A static Holstein distortion of the Hubbard model with exchange on the chain of edge-sharing hexagons at n = 1/2

Spin-½ electrons move on an infinite one-dimensional lattice with sites A, B, C, D, E, F, G and L in each cell. Each cell's bonds, with the far end's cell offset in brackets, are of two types:
  α (legs): A–B, B–E, C–D, D–G, E–F, G–L, F–A(1), L–C(1), with t = 1, J = −0.4
  β (rungs): A–C, E–G, with t = 0.5, J = −0.1
Coordination numbers are 3 for A, C, E and G, and 2 for B, D, F and L.

  H = Σ_bonds [−t T_ij + J S_i·S_j] + Σ_sites U d_i,

with T_ij = Σ_σ (c†_iσ c_jσ + h.c.), n_i = n_i↑ + n_i↓, d_i = n_i↑ n_i↓ and S_i the spin at i. Here U = 4. There are n = 1/2 electrons per site, or 4 per cell, and e is the ground-state energy per site. A static distortion adds u n_i to H on A and C, and subtracts it on E and G, at an elastic cost Ku² per site, with |u| ≤ 4. For which K does the minimum of Φ = e(u) + Ku² provably lie at u ≠ 0, and where?

Bounds on e, Φ and |u| are rounded outwards (lower ones down, upper ones up), and the limits on K down. Gaps come from the printed numbers.

Lower bounds come from Anderson's argument. In a symmetry-averaged state equivalent terms have equal means, so one cell of H − μ Σ n_i has the same mean as any cluster operator h with the same total coefficient for each type of term. That mean is at least the lowest level of h over all particle numbers, or the sum of these if several clusters share h. The equivalent sites are A ~ C ~ E ~ G and B ~ D ~ F ~ L. At u ≠ 0 only the symmetries that keep the distortion count, so some types split. The coefficients are optimized on the sites A0 B0 C0 E0 (I) and B0 E0 F0 G0 (II), and then on A0 B0 C0 D0 E0 F0 G0 L0, there with T_ij and S_i·S_j allowed on further pairs, in 7 s a point. Sites are named by position, so B1 is site B of cell 1. Upper bounds are from matrix-product states of bond dimension up to 56. The gap between the two is given relative to the energy 0.742 that the undistorted trial state gains over uncorrelated sites, filled at random so as to minimize just the on-site terms. At u = 0 these have energy 0.

At u = 0, with sites numbered from 1 as listed, the coefficients on four sites, at μ = −0.94, round to
  h on I = −1.9 T_12 − 1.49 T_24 − 0.24 T_13 + 1.11 S_1·S_2 − 0.52 S_2·S_4 + 1.52 S_1·S_3 + 1.83 d_1 − 0.61 d_3 + 2.8 d_4 + 7.42 d_2 + 1.84 n_1 + 0.34 n_3 + 0.32 n_4 + 1.98 n_2.
  h on II = −4.61(T_12 + T_23)/2 − 0.76 T_24 − 3.79(S_1·S_2 + S_2·S_3)/2 − 1.72 S_2·S_4 + 11.95 d_2 + 0.03 d_4 + 8.58(d_1 + d_3)/2 + 1.22 n_2 + 0.04 n_4 + 1.78(n_1 + n_3)/2.
With 0, 1, 2, … electrons the lowest levels are about 0.00, −1.00, −1.161, −1.169, −0.96, 0.63, 3.68, 10.14, 20.40 on I; 0.00, −2.33, −2.450, −2.448, −1.97, 0.58, 5.03, 12.27, 26.64 on II. The proved minima give e ≥ [−1.1692 − 2.4505 − 0.94 × 4]/8 ≥ −0.923. A separate certificate, not shown, has less rounded coefficients, and its own minima over all particle numbers give −0.922.

At u = 2, the coefficients on four sites, at μ = −0.99, round to
  h on I = −4 T_12 − 1.13 T_24 − 0.5 T_13 − 1.6 S_1·S_2 − 1.54 S_2·S_4 − 0.1 S_1·S_3 + 8.14 d_1 − 0.14 d_3 + 7.35 d_2 + 2.21 d_4 + 5.55 n_1 + 0.43 n_3 − 0.68 n_4 + 2.42 n_2.
  h on II = −2.87(T_12 + T_23)/2 − 0.5 T_24 − 0.06(S_1·S_2 + S_2·S_3)/2 − 0.1 S_2·S_4 + 8.65(d_1 + d_3)/2 + 5.7 d_2 + 0.09 d_4 − 1.22 n_2 − 0.12 n_4 + 1.54(n_1 + n_3)/2.
The levels are about 0.00, −1.485, −1.483, −1.21, −0.73, 0.84, 4.92, 16.78, 33.00 on I; 0.00, −2.56, −3.377, −3.380, −3.30, −1.87, 2.13, 7.98, 14.84 on II. The proved minima give e ≥ [−1.4846 − 3.3802 − 0.99 × 4]/8 ≥ −1.104. A separate certificate with less rounded coefficients gives −1.103.

The table's other lower bounds, including all those on 8 sites, come from separate certificates that are not shown. Unless stated otherwise, what follows uses the better lower bound in each row.
u | lower bound, 4 sites | lower bound, 8 sites | upper bound | gap
0 | −0.922 | −0.824 | −0.742 | 11%
0.25 | −0.932 | −0.831 | – | –
0.5 | −0.937 | −0.842 | −0.758 | 11%
1 | −0.967 | −0.886 | −0.809 | 10%
1.5 | −1.023 | −0.957 | −0.891 | 8.9%
2 | −1.103 | −1.051 | −0.995 | 7.5%
2.5 | −1.203 | −1.162 | −1.115 | 6.3%
3 | −1.322 | −1.290 | −1.251 | 5.3%
4 | −1.607 | −1.589 | – | –

The lattice distorts if some trial state has Φ below the lower bound at u = 0:
  u = 0.5: −0.758 is too high
  u = 1: −0.809 is too high
  u = 1.5: (−0.824 + 0.891)/1.5² proves it for K < 0.029
  u = 2: (−0.824 + 0.995)/2² proves it for K < 0.042
  u = 2.5: (−0.824 + 1.115)/2.5² proves it for K < 0.046
  u = 3: (−0.824 + 1.251)/3² proves it for K < 0.047
So u ≠ 0 for every K < 0.047. The bound from four sites would reach K < 0.036. If the trial energy at u = 0 were exact, the limit would be 0.067.

A symmetry reverses u, and e is concave in u since H is linear in it. So between grid points e lies above the chords of the lower bounds. At K = 0.038 the best trial state has Φ ≤ −1.251 + 0.038 × 3² ≤ −0.909.
range of u | slope of the chord | Φ is at least | verdict
0 to 0.25 | −0.028 | −0.829 | excluded
0.25 to 0.5 | −0.044 | −0.833 | excluded
0.5 to 1 | −0.088 | −0.848 | excluded
1 to 1.5 | −0.142 | −0.872 | excluded
1.5 to 2 | −0.188 | −0.899 | excluded
2 to 2.5 | −0.222 | −0.925 | possible
2.5 to 3 | −0.256 | −0.948 | possible
3 to 4 | −0.299 | −0.982 | possible
Solving for the crossings, and rounding outwards, leaves 2.15 ≤ |u| ≤ 4.

At K = 0.026, u = 3 gives Φ ≤ −1.017, which leaves 2.64 ≤ |u| ≤ 4. At K = 0.08, u = 0 gives Φ ≤ −0.742, which leaves |u| ≤ 1.92. At K = 0.2, u = 0 gives Φ ≤ −0.742, which leaves |u| ≤ 0.8.